The curvature of the energy in N for atoms coupled to cavities on a wheel with six spokes

The bonds ⟨ij⟩ are 1–2, 1–6, 1–7, 2–3, 2–7, 3–4, 3–7, 4–5, 4–7, 5–6, 5–7, 6–7. N bosonic excitations hop by −Σ t(bᵢ†bⱼ + bⱼ†bᵢ). On sites 1, 2, 3, 4, 5 and 6 a two-level atom holds at most one, at energy δ, and elsewhere a cavity holds any number, at energy 0. With E(N) the lowest eigenvalue, is G = E(N + 1) + E(N − 1) − 2E(N) positive?
  (a) N = 2; t = 1; δ = 0
  (b) N = 2; t = 1; δ = −4

Bounds are rounded outwards (lower ones down, upper ones up). Percentages come from the rounded numbers as printed.

(a) Take N = 1. Use the symmetric wavefunction ψ of the N positions, labelled by the sites' occupations. A hop from a site with n bosons then carries a factor n. No off-diagonal element is positive, so by Perron–Frobenius some ground state is nonnegative and has every symmetry. Up to the site permutations (1 2 3 4 5 6) and (1 3)(4 6), the amplitudes (with their weights) are ψ₁ on 1000000 (6), ψ₂ on 0000001 (1). The weight w counts the configurations that share an amplitude, times N!/Π nᵢ!. H is symmetric for the squared norm Σ wψ², and ⟨H⟩ = Σ wψ(Hψ)/Σ wψ². On the amplitudes, H acts as
  (Hψ)₁ = −2ψ₁ − ψ₂
  (Hψ)₂ = −6ψ₁
For any positive ψ, the lowest level is a weighted average of the entry-by-entry ratios Hψ/ψ, as the overlap of ψ with that nonnegative ground state shows. So the least ratio is a lower bound (Barta), while ⟨H⟩ is an upper bound. ψ = (17, 28) gives Hψ = (−62, −102), with ratios of about −3.65, −3.64. The least gives E(1) ≥ −62/17 ≥ −3.6471, and ⟨H⟩ = (−6324 − 2856)/(1734 + 784) = −4590/1259 ≤ −3.6457.

Take N = 2. The amplitudes (with their weights) are ψ₁ on 1100000 (12), ψ₂ on 1010000 (12), ψ₃ on 1001000 (6), ψ₄ on 1000001 (12), ψ₅ on 0000002 (1). Now
  (Hψ)₁ = −2ψ₂ − 2ψ₄
  (Hψ)₂ = −2ψ₁ − 2ψ₃ − 2ψ₄
  (Hψ)₃ = −4ψ₂ − 2ψ₄
  (Hψ)₄ = −2ψ₁ − 2ψ₂ − ψ₃ − 2ψ₄ − ψ₅
  (Hψ)₅ = −12ψ₄
ψ = (10, 13, 14, 20, 36) gives Hψ = (−66, −88, −92, −136, −240), with ratios of about −6.6, −6.77, −6.57, −6.8, −6.67. The least gives E(2) ≥ −34/5 = −6.8, and ⟨H⟩ = (−7920 − 13728 − 7728 − 32640 − 8640)/(1200 + 2028 + 1176 + 4800 + 1296) = −5888/875 ≤ −6.7291.

Take N = 3. The amplitudes (with their weights) are ψ₁ on 1110000 (36), ψ₂ on 1101000 (72), ψ₃ on 1100001 (36), ψ₄ on 1010100 (12), ψ₅ on 1010001 (36), ψ₆ on 1001001 (18), ψ₇ on 1000002 (18), ψ₈ on 0000003 (1). Now
  (Hψ)₁ = −2ψ₂ − 2ψ₃ − ψ₅
  (Hψ)₂ = −ψ₁ − 2ψ₂ − ψ₃ − ψ₄ − ψ₅ − ψ₆
  (Hψ)₃ = −2ψ₁ − 2ψ₂ − 2ψ₅ − 2ψ₇
  (Hψ)₄ = −6ψ₂ − 3ψ₅
  (Hψ)₅ = −ψ₁ − 2ψ₂ − 2ψ₃ − ψ₄ − 2ψ₆ − 2ψ₇
  (Hψ)₆ = −4ψ₂ − 4ψ₅ − 2ψ₇
  (Hψ)₇ = −4ψ₃ − 4ψ₅ − 2ψ₆ − 2ψ₇ − ψ₈
  (Hψ)₈ = −18ψ₇
ψ = (4, 6, 8, 7, 10, 11, 17, 33) gives Hψ = (−38, −52, −74, −66, −95, −98, −161, −306), with ratios of about −9.5, −8.67, −9.25, −9.43, −9.5, −8.91, −9.47, −9.27. The least gives E(3) ≥ −19/2 = −9.5, and ⟨H⟩ = (−5472 − 22464 − 21312 − 5544 − 34200 − 19404 − 49266 − 10098)/(576 + 2592 + 2304 + 588 + 3600 + 2178 + 5202 + 1089) ≤ −9.2536.

Hence G ≥ −9.5 − 3.6471 − 2·(−6.7291) = 0.3111 and G ≤ −9.2536 − 3.6457 − 2·(−6.8) = 0.7007, a range of 71% of the uncertified numerical value 0.548. So G > 0, and at any chemical potential μ strictly between −3.082 and −2.7709, E − μN is lower at N = 2 than at 1 or 3.

(b) Take N = 1. Up to the site permutations (1 2 3 4 5 6) and (1 3)(4 6), the amplitudes (with their weights) are ψ₁ on 1000000 (6), ψ₂ on 0000001 (1). Now
  (Hψ)₁ = −6ψ₁ − ψ₂
  (Hψ)₂ = −6ψ₁
ψ = (8, 7) gives Hψ = (−55, −48), with ratios of about −6.875, −6.86. The least gives E(1) ≥ −55/8 = −6.875, and ⟨H⟩ = (−2640 − 336)/(384 + 49) = −2976/433 ≤ −6.8729.

Take N = 2. The amplitudes (with their weights) are ψ₁ on 1100000 (12), ψ₂ on 1010000 (12), ψ₃ on 1001000 (6), ψ₄ on 1000001 (12), ψ₅ on 0000002 (1). Now
  (Hψ)₁ = −8ψ₁ − 2ψ₂ − 2ψ₄
  (Hψ)₂ = −2ψ₁ − 8ψ₂ − 2ψ₃ − 2ψ₄
  (Hψ)₃ = −4ψ₂ − 8ψ₃ − 2ψ₄
  (Hψ)₄ = −2ψ₁ − 2ψ₂ − ψ₃ − 6ψ₄ − ψ₅
  (Hψ)₅ = −12ψ₄
ψ = (16, 23, 25, 17, 16) gives Hψ = (−208, −300, −326, −221, −204), with ratios of about −13, −13.04, −13.04, −13, −12.75. The least gives E(2) ≥ −300/23 ≥ −13.0435, and ⟨H⟩ = (−39936 − 82800 − 48900 − 45084 − 3264)/(3072 + 6348 + 3750 + 3468 + 256) ≤ −13.0214.

Take N = 3. The amplitudes (with their weights) are ψ₁ on 1110000 (36), ψ₂ on 1101000 (72), ψ₃ on 1100001 (36), ψ₄ on 1010100 (12), ψ₅ on 1010001 (36), ψ₆ on 1001001 (18), ψ₇ on 1000002 (18), ψ₈ on 0000003 (1). Now
  (Hψ)₁ = −12ψ₁ − 2ψ₂ − 2ψ₃ − ψ₅
  (Hψ)₂ = −ψ₁ − 14ψ₂ − ψ₃ − ψ₄ − ψ₅ − ψ₆
  (Hψ)₃ = −2ψ₁ − 2ψ₂ − 8ψ₃ − 2ψ₅ − 2ψ₇
  (Hψ)₄ = −6ψ₂ − 12ψ₄ − 3ψ₅
  (Hψ)₅ = −ψ₁ − 2ψ₂ − 2ψ₃ − ψ₄ − 8ψ₅ − 2ψ₆ − 2ψ₇
  (Hψ)₆ = −4ψ₂ − 4ψ₅ − 8ψ₆ − 2ψ₇
  (Hψ)₇ = −4ψ₃ − 4ψ₅ − 2ψ₆ − 6ψ₇ − ψ₈
  (Hψ)₈ = −18ψ₇
ψ = (17, 26, 16, 35, 21, 22, 18, 18) gives Hψ = (−309, −475, −292, −639, −384, −400, −318, −324), with ratios of about −18.18, −18.27, −18.25, −18.26, −18.29, −18.18, −17.67, −18. The least gives E(3) ≥ −128/7 ≥ −18.2858, and ⟨H⟩ = (−189108 − 889200 − 168192 − 268380 − 290304 − 158400 − 103032 − 5832)/(10404 + 48672 + 9216 + 14700 + 15876 + 8712 + 5832 + 324) ≤ −18.2215.

Hence G ≥ −18.2858 − 6.875 − 2·(−13.0214) = 0.882 and G ≤ −18.2215 − 6.8729 − 2·(−13.0435) = 0.9926, a range of 12% of the numerical value 0.947. So G > 0, and at any chemical potential μ strictly between −6.1464 and −5.2644, E − μN is lower at N = 2 than at 1 or 3.